Casimir bounds for spins 5/2 on a centred wheel with 12 spokes

All 13 sites have spin s = 5/2. H = Σ J Sᵢ·Sⱼ over 24 bonds:
J = 2 on 1–13, 2–13, 3–13, 4–13, 5–13, 6–13, 7–13, 8–13, 9–13, 10–13, 11–13, 12–13
J = −1 on 1–2, 1–12, 2–3, 3–4, 4–5, 5–6, 6–7, 7–8, 8–9, 9–10, 10–11, 11–12
Bound E₀, the lowest of its 1.3×10¹⁰ energies, by splitting H into solvable pieces.

Bounds are rounded outwards (lower ones down, upper ones up). Gaps come from the printed bounds.

If H is a sum of pieces, E₀ is at least the sum of their lowest eigenvalues. S(A) sums the spins on the sites A, so S(A)² = Σ s(s+1) + 2Σ Sᵢ·Sⱼ. Two such spins of sizes a and b, coupled to c (written a ⊗ b → c), have S(A)·S(B) = [c(c+1) − a(a+1) − b(b+1)]/2. Images are under the 24 symmetries generated by (2 12)(3 11)(4 10)(5 9)(6 8) and (1 2 3 4 5 6 7 8 9 10 11 12).

Minimizing each bond, E₀ ≥ −12×(5/2)×(5/2) − 12×2×(5/2)×(5/2 + 1) = −285. That would need S₁₃·S(1…12) = −12×8.75 = −105, below its minimum −77.5.

A star is a site with some of its neighbours. A linear program shares the couplings among stars:
  2 S₁₃·S(1…12) ≥ −2×(5/2)×(30 + 1) = −155
  −S₁·S₂ ≥ −(5/2)×(5/2) = −6.25 [12 images]
So E₀ ≥ −155 − 12×6.25 = −230.

Any state's mean energy bounds E₀ from above. A collinear state with 13 down satisfies every bond and gives −12×12.5 − 12×6.25 = −225. In a coupled state Sᵢ acts as gᵢS(A) (projection theorem), with g = 1 at first. Joining A to B adds the energy K times the product S(A)·S(B), where K = Σ J gᵢgⱼ over the bonds between them:
  Align S(1…12) to 30: g = 1/12, inner bonds −12×1×6.25 = −75.
  S(1…12) with S₁₃, 30 ⊗ 5/2 → 55/2: product (783.75 − 930 − 8.75)/2 = −77.5, K = 12×2×(1/12) = 2, energy −155.
So E₀ ≤ −75 − 155 = −230, with S = 55/2.

method | certified E₀ | relative gap to −230.00
24 bonds | ≥ −285.00 | 24%
+ 4131 stars | ≥ −230.00 | 0
SDP, ⟨O†O⟩ ≥ 0 for O linear in the spins (7 moments, <0.1 s) | ≥ −315.01 | 37%
SDP, O quadratic (170 moments, 0.2 s) | ≥ −230.0001 | <0.001%
collinear | ≤ −225.00 | 2.2%
coupled | ≤ −230.00 | 0

The bounds meet: E₀ = −230 exactly, and the coupled state minimizes every piece of the last split at once.